First stop band for sound in a laminate of three layers

Longitudinal waves cross an infinite laminate of period 1, obeying −(p u′)′ = λ w u with λ = (2πν)². Its layers have thicknesses d = 0.1, 0.3 and 0.6, moduli p = 5, 4 and 10, and densities w = 2, 12 and 8. Bound the frequencies ν₁ and ν₂ at the edges of the first gap.

Bounds are rounded outwards (lower ones down, upper ones up). Percentages come from the printed numbers, and those after “at least” are rounded down.

The edges are the two lowest antiperiodic eigenvalues λⱼ = 1/xⱼ, and by Hadamard's theorem the period's transfer matrix has (2 + tr T)/4 = Π(1 − λxⱼ). A layer with r = d/p, m = wd and φ² = λrm multiplies (u, pu′) by [[cos φ, r sin φ/φ], [−λm sin φ/φ, cos φ]]. The running product T is a power series with exact rational coefficients, shown here cut short and rounded:

through layer | r | m | T₁₁ | T₁₂ | T₂₁ | T₂₂
1 | 0.02 | 0.2 | 1 − 0.002λ + 6.6667×10⁻⁷λ² | 0.02 − 1.3333×10⁻⁵λ | −0.2λ + 0.00013333λ² | 1 − 0.002λ + 6.6667×10⁻⁷λ²
2 | 0.075 | 3.6 | 1 − 0.152λ + 0.0039932λ² | 0.095 − 0.0062383λ | −3.8λ + 0.19633λ² | 1 − 0.209λ + 0.0065962λ²
3 | 0.06 | 4.8 | 1 − 0.524λ + 0.052061λ² | 0.155 − 0.035338λ | −8.6λ + 1.7035λ² | 1 − 0.809λ + 0.091980λ²

The full, unrounded product has
(2 + tr T)/4 ≈ 1 − 0.33325 λ + 0.03601033 λ² − 0.001544194 λ³ + 3.526064×10⁻⁵ λ⁴ − 4.987066×10⁻⁷ λ⁵ + …

The xⱼ are the Green's operator's eigenvalues, all positive, and Newton's identities give its traces sₙ = Σ xⱼⁿ:
s₁ = Σr Σm/4 = 0.155×8.6/4 = 0.33325
s₂ ≈ 0.33325 s₁ − 0.03601033 × 2 ≈ 0.03903490
s₃ ≈ 0.33325 s₂ − 0.03601033 s₁ + 0.001544194 × 3 ≈ 0.005640520
s₄ ≈ 0.33325 s₃ − 0.03601033 s₂ + 0.001544194 s₁ − 3.526064×10⁻⁵ × 4 ≈ 0.0008476037
s₅ ≈ 0.33325 s₄ − 0.03601033 s₃ + 0.001544194 s₂ − 3.526064×10⁻⁵ s₁ + 4.987066×10⁻⁷ × 5 ≈ 0.0001303673

Since x₁ ≤ s₁, ν₁ ≥ 0.275 (Lyapunov, Krein). The ratio sₙ/sₙ₋₁ bounds x₁ from below, being a weighted mean of the xⱼ. Likewise the roots of (s₃ − xs₂)(s₅ − xs₄) = (s₄ − xs₃)² are Ritz values, and bound x₁ and x₂ from below. From these s₂ to s₅, x² − 0.242354x + 0.0133059 ≈ 0, so x₁ ≥ 0.15829 and x₂ ≥ 0.0840. Each leaves less of s₅ for the other: x₁⁵ + x₂⁵ ≤ s₅, with x₂ ≤ x₁, gives x₁ ≤ 0.16604 and x₂ ≤ 0.126. The exact traces confirm all four. Without rounding, in terms of ν = 1/(2π√x), and ending at other traces, against a true gap of about 0.08663 (uncertified, from the roots of 2 + tr T):

last trace | ν₁ | ν₂ | share of the gap proved
1 | ≥ 0.275 | ≥ 0.389 | none
2 | [0.358, 0.466] | ≥ 0.425 | none
3 | [0.377, 0.419] | ≥ 0.428 | 10.4%
4 | [0.385, 0.410] | [0.434, 1.037] | 27.7%
5 | [0.3905, 0.4001] | [0.449, 0.549] | 56.4%
6 | [0.3937, 0.3952] | [0.471, 0.490] | 87.5%
7 | [0.39430, 0.39444] | [0.4794, 0.4822] | 98.1%
8 | [0.394352, 0.394366] | [0.48076, 0.48115] | 99.7%
9 | [0.3943573, 0.3943586] | [0.480952, 0.481007] | 99.96%

Nine traces take 9 ms and forbid 0.3943586 < ν < 0.480952, a band 20% as wide as its central frequency. By their upper bounds, the two edges supply at least 48% and 32% of s₁, and 76% and 23% of s₃. The travel time is Σ√(rm) ≈ 0.06325 + 0.5196 + 0.5367, so Bragg's condition gives ν ≈ 0.447, inside the gap.